The saturation field of a spin-(1, ½) Heisenberg strip with two sites, two triangles and four squares per cell

Each cell n ∈ ℤ has spins aₙ and bₙ of lengths 1 and ½ (ħ = 1), and

H = H₀ − h Sᶻ_total, with H₀ = Σₙ [aₙ·bₙ + aₙ·aₙ₊₁ + bₙ·bₙ₊₁ + aₙ·bₙ₊₁ + bₙ·aₙ₊₂].

Bracket h_sat, the least h at which the polarized state is a ground state.

Upper bounds are rounded up.

The polarized state has ⟨H₀⟩ = 3 × 1/2 + 1 + 1/4 = 2.75 per cell. A magnon (one spin lowered by a step) of momentum k costs an eigenvalue of h + T, where the Hermitian matrix T has

T_aa = −3.5 + 2 cos k, T_bb = −4 + cos k, T_ab = 0.5√2 (1 + e^(ik) + e^(−2ik)).

With u = cos k, det(h + T) = h² + 3uh − 7.5h − 4u³ − 9.5u + 13.5. This is h(h − 4.5) at k = 0 and (h − 6)(h − 4.5) at k = π. Over all k, the largest root in h occurs at k ≈ 0.830π. Below it a magnon lowers the energy, so h_sat ≥ h₁ ≈ 6.12966996.

For each spin let ν = s − Sᶻ and β = S⁺/√(2s). Then, summing the quadratic form over sites, H = const + β†(h + T)β + V, with

V = Σₙ [ν(aₙ)ν(bₙ) + ν(aₙ)ν(aₙ₊₁) + ν(bₙ)ν(bₙ₊₁) + ν(aₙ)ν(bₙ₊₁) + ν(bₙ)ν(aₙ₊₂) + (h − 3.5) ν(aₙ)(ν(aₙ) − 1)/2].

Every part is nonnegative at h₁, so h_sat = h₁ exactly.

For comparison, H is the sum of the translates of

K = (1/2) (a₁·b₁ + a₂·b₂ + a₁·a₂ + a₂·a₃) + b₁·b₂ + a₁·b₂ + b₁·a₃ − h[(1/3) (aᶻ₁ + aᶻ₂ + aᶻ₃) + (1/2) (bᶻ₁ + bᶻ₂)],

whose polarized state lies below all its states with 1, 2, 3 and 4 magnons beyond h ≈ 6.4623, 5.674, 4.912 and 4.175 respectively (no larger number needs more than the highest of these), so h_sat ≤ 6.463. Adding to K the best terms that cancel between translates gives 6.12967.

With coupling g on bₙ·aₙ₊₂, the cluster b₁…a₄ confirms each h₁ as h_sat to 0.00001:

g | h₁ | reached at
−1 | (15 + √17)/4 ≈ 4.7808 | k = π
0.25 | 5.1675 | k ≈ 0.907π
0.5 | 5.4549 | k ≈ 0.854π
1.5 | 6.8440 | k ≈ 0.823π
2 | 7.5731 | k ≈ 0.820π
3 | 9.0497 | k ≈ 0.817π